The order of the low levels of LiHeH⁴⁺ (line, R = 2 bohr)

Two electrons move in the continuum around fixed nuclei: He, Li and H lie on a line in that order, with spacing R, where R = 2. In atomic units Ĥ = h₁ + h₂ + 1/r₁₂, with h = −∇²/2 − 2/r_He − 3/r_Li − 1/r_H. Energies omit the nuclear repulsion, 3/2 + 6/2 + 2/4 = 5. The point group is C∞v, of whose rotations about the z axis only multiples of 45° are used to sort the states. Levels are numbered 1¹Σ⁺, 2¹Σ⁺, … in each sector. How much of their order can be proved?

Bounds are rounded outwards (lower ones down, upper ones up). Gaps come from the printed numbers.

The states of h below −1.26 are counted by the eigenvalues above 1 of its Birman–Schwinger kernel. Expanding that in 1518 Sturmians, with a bound on the rest, shows that eigenvalue number 16 is at most 0.963, so there are only 15: 7×σ + 3×π + δ. Gaussian orbitals |i⟩ approximate those, and 4×σ + 2×π more allow for correlation. Bounds on their residuals prove h ≥ Σ eᵢ|i⟩⟨i| − 1.26(1 − P), where P projects on all 23. These are the main ones used below, with their radius about the centre of charge, their mean inverse distance from each kind of centre (which shows where they sit) and their e:

orbital | √⟨r²⟩ | ⟨1/r_He⟩ | ⟨1/r_Li⟩ | ⟨1/r_H⟩ | e
1σ | 0.662 | 0.51 | 2.99 | 0.50 | −6.005
2σ | 1.71 | 1.95 | 0.59 | 0.27 | −3.789
3σ | 2.02 | 0.37 | 0.76 | 1.02 | −2.610
1π | 1.59 | 0.50 | 0.82 | 0.41 | −2.461
4σ | 1.8 | 0.80 | 0.87 | 0.35 | −2.230

Without repulsion a configuration has its bare energy, the sum of its e. A state with an electron outside P is only known to lie above −6.005 − 1.26 = −7.265, a ceiling on every bound from these orbitals. Bazley's projection restores part of the repulsion: by Cauchy–Schwarz, 1/r₁₂ is at least the operator that is (Q r₁₂ Q)⁻¹ on a set Q of configurations and 0 elsewhere, so that replacement lowers every level. Here Q holds all 529 products, and the true Ĥ in the same space gives upper bounds (14 s). Each gap is relative to the level's distance below the one-electron ion at −6.004.

level | leading configuration (uncertified) | its bare energy | lower | upper | gap
1¹Σ⁺ | (1σ)² 95% | −6.005 − 6.005 = −12.010 | −10.448 | −10.291 | 3.7%
1³Σ⁺ | 1σ 2σ 99% | −6.005 − 3.789 = −9.794 | −9.267 | −9.255 | 0.37%
2¹Σ⁺ | 1σ 2σ 96% | −6.005 − 3.789 = −9.794 | −9.232 | −9.205 | 0.84%
2³Σ⁺ | 1σ 3σ 96% | −6.005 − 2.610 = −8.615 | −8.012 | −7.997 | 0.75%
3¹Σ⁺ | 1σ 3σ 92% | −6.005 − 2.610 = −8.615 | −7.959 | −7.926 | 1.7%
1³Π | 1σ 1π 94% | −6.005 − 2.461 = −8.466 | −7.804 | −7.785 | 1.1%
1¹Π | 1σ 1π 89% | −6.005 − 2.461 = −8.466 | −7.756 | −7.721 | 2.0%
3³Σ⁺ | 1σ 4σ 96% | −6.005 − 2.230 = −8.235 | −7.629 | −7.596 | 2.1%
4¹Σ⁺ | 1σ 4σ 82% | −6.005 − 2.230 = −8.235 | −7.551 | −7.474 | 5.2%

The same calculation puts every other level at −7.340 or above, so exactly 4·1 + 1·2 + 3·3 + 1·6 = 21 states lie lower, counting each level's spin and spatial degeneracy. The proved order is 1¹Σ⁺ < 1³Σ⁺ < 2¹Σ⁺ < 2³Σ⁺ < 3¹Σ⁺ < 1³Π < 1¹Π < 3³Σ⁺ < 4¹Σ⁺.

Separate Temple–Lehmann bounds with correlated Gaussians narrow 1¹Σ⁺ to [−10.3043626, −10.3043472], 1³Σ⁺ to [−9.2563791, −9.2563507] and 1³Π to [−7.789906, −7.789276].

Where one configuration makes up at least half of both a triplet and a singlet of the same symmetry, the best of these enclosures test Hund's rule. The means are those of the pure configuration in each spin:

configuration | levels | ⟨r₁₂⟩ | ⟨1/r₁₂⟩ | singlet − triplet | lower level
1σ 2σ | 1³Σ⁺, 2¹Σ⁺ | 2.01, 1.97 | 0.548, 0.598 | [0.0243507, 0.0513791] | triplet
1σ 3σ | 2³Σ⁺, 3¹Σ⁺ | 1.80, 1.73 | 0.656, 0.767 | [0.038, 0.086] | triplet
1σ 1π | 1³Π, 1¹Π | 1.63, 1.52 | 0.732, 0.857 | [0.033276, 0.068906] | triplet
1σ 4σ | 3³Σ⁺, 4¹Σ⁺ | 1.84, 1.78 | 0.655, 0.820 | [0.045, 0.155] | triplet